Glauber dynamics of a lattice gas on the checkerboard lattice

Every site of the checkerboard lattice (each site has 4 axial bonds and 2 diagonal bonds) has a particle (●) or none (○). A configuration's weight has a factor 2 per axial bond with both ends occupied, 1/3 per diagonal bond with both ends occupied and 2 per particle. At rate 1 each site is redrawn given the rest. Bound the generator's least nonzero decay rate Δ, for all large periodic systems whose sides are multiples of 6 cells.

All bounds and ranges are rounded outwards (lower limits down, upper ones up). The percentage width comes from the printed bounds.

Dobrushin's bound. A one-site difference between two coupled copies heals at rate 1. It spreads to a neighbour no faster than its influence, the total variation by which it changes that neighbour's law. So Δ ≥ 1 − Σ influence. Throughout, outside neighbours are treated as independent, even if shared or adjacent, which only adds cases. A site's law, as one neighbour (the partner) changes, with one row for each value of its odds:
other neighbours | odds ●:○ without the partner | P(●) if the partner is ●, ○ | influence
axial bond (largest only):
axial ●●●, diagonal ●● | 16:9 | 32/41, 16/25 | 144/1025
axial ●●○, diagonal ●● | 8:9 | 16/25, 8/17 | 72/425
axial ●●○, diagonal ●○ | 8:3 | 16/19, 8/11 | 24/209
axial ●○○, diagonal ●● | 4:9 | 8/17, 4/13 | 36/221
axial ●○○, diagonal ●○ | 4:3 | 8/11, 4/7 | 12/77
axial ○○○, diagonal ●● | 2:9 | 4/13, 2/11 | 18/143
axial ○○○, diagonal ●○ | 2:3 | 4/7, 2/5 | 6/35
axial ○○○, diagonal ○○ | 2:1 | 4/5, 2/3 | 2/15
diagonal bond (largest only):
axial ●●●●, diagonal ● | 32:3 | 32/41, 32/35 | 192/1435
axial ●●●○, diagonal ● | 16:3 | 16/25, 16/19 | 96/475
axial ●●○○, diagonal ● | 8:3 | 8/17, 8/11 | 48/187
axial ●●○○, diagonal ○ | 8:1 | 8/11, 8/9 | 16/99
axial ●○○○, diagonal ● | 4:3 | 4/13, 4/7 | 24/91
axial ●○○○, diagonal ○ | 4:1 | 4/7, 4/5 | 8/35
axial ○○○○, diagonal ● | 2:3 | 2/11, 2/5 | 12/55
axial ○○○○, diagonal ○ | 2:1 | 2/5, 2/3 | 4/15
Here 1 − (4·6/35 + 2·4/15) is about −0.22, so it fails.

Pairs. Minus the generator is a sum H of projectors hₓ = 1 − (conditional average over site x), which commute unless adjacent, so H² ≥ H + Σ{h,h′} over bonds. Also {h,h′} ≥ −c(h + h′), with c the two sites' maximal correlation given the rest. The largest distinct values:
bond | their odds without each other | joint weights | c²
axial | 2:3, 2:3 | [[8,6], [6,9]] | 36²/(14·15·14·15) = 36/1225
diagonal | 2:1, 2:1 | [[4,6], [6,3]] | 24²/(10·9·10·9) = 16/225
So the largest c on each bond equals the largest influence, and this gains nothing on Dobrushin.

Clusters. A semidefinite program shares the products in H² among the bonds and the connected sets of k sites, so that each set's Σb{h,h′} + Σah is ≥ 0 for every boundary. Then Δ ≥ 1 − Σa, summed over the sets that contain a site.
k | shapes | boundary cases | Δ ≥ (each a constant) | Δ ≥ (each a depends on the neighbours) | unknowns in the latter | seconds
2 | 2 | 133 | fails (≈ −0.22) | fails (≈ −0.020) | 44 | 0.08
3 | 4 | 2394 | 0.367 | 0.445 | 274 | 5
Without the positive products of non-neighbours, k = 3 gives 0.445.

Upper bound. Δ ≤ ⟨H²⟩/⟨H⟩ for any test function. Take Σεₓuₓ, with u = 1, 0 on ●, ○ and ε having phases in multiples of π/3 whose differences have mean cosine 0 on axial bonds and −1 on diagonal bonds (averaging over the pattern's symmetric images gives every such bond that mean). With dₓ = hₓuₓ, the ratio is 1 + 2Σ_bonds Re(ε*ε′)⟨dd′⟩/Σ_sites |ε|²⟨d²⟩. Each average lies between its extremes over all boundary conditions of a surrounding patch:
patch | ⟨d²⟩ | ⟨dd′⟩ axial | ⟨dd′⟩ diagonal | Δ ≤
10 sites (0.02 s) | 0.11 to 0.219 | −0.0323 to −0.0119 | 0.0159 to 0.0485 | 0.855
14 sites (0.03 s) | 0.128 to 0.212 | −0.03 to −0.0139 | 0.0166 to 0.0442 | 0.844
20 sites (0.5 s) | 0.147 to 0.201 | −0.0281 to −0.0155 | 0.021 to 0.0406 | 0.792
Per cell, the last is 1 + (−4·0.021)/(2·0.201). So 0.445 ≤ Δ ≤ 0.792, a width of 44% of the upper bound.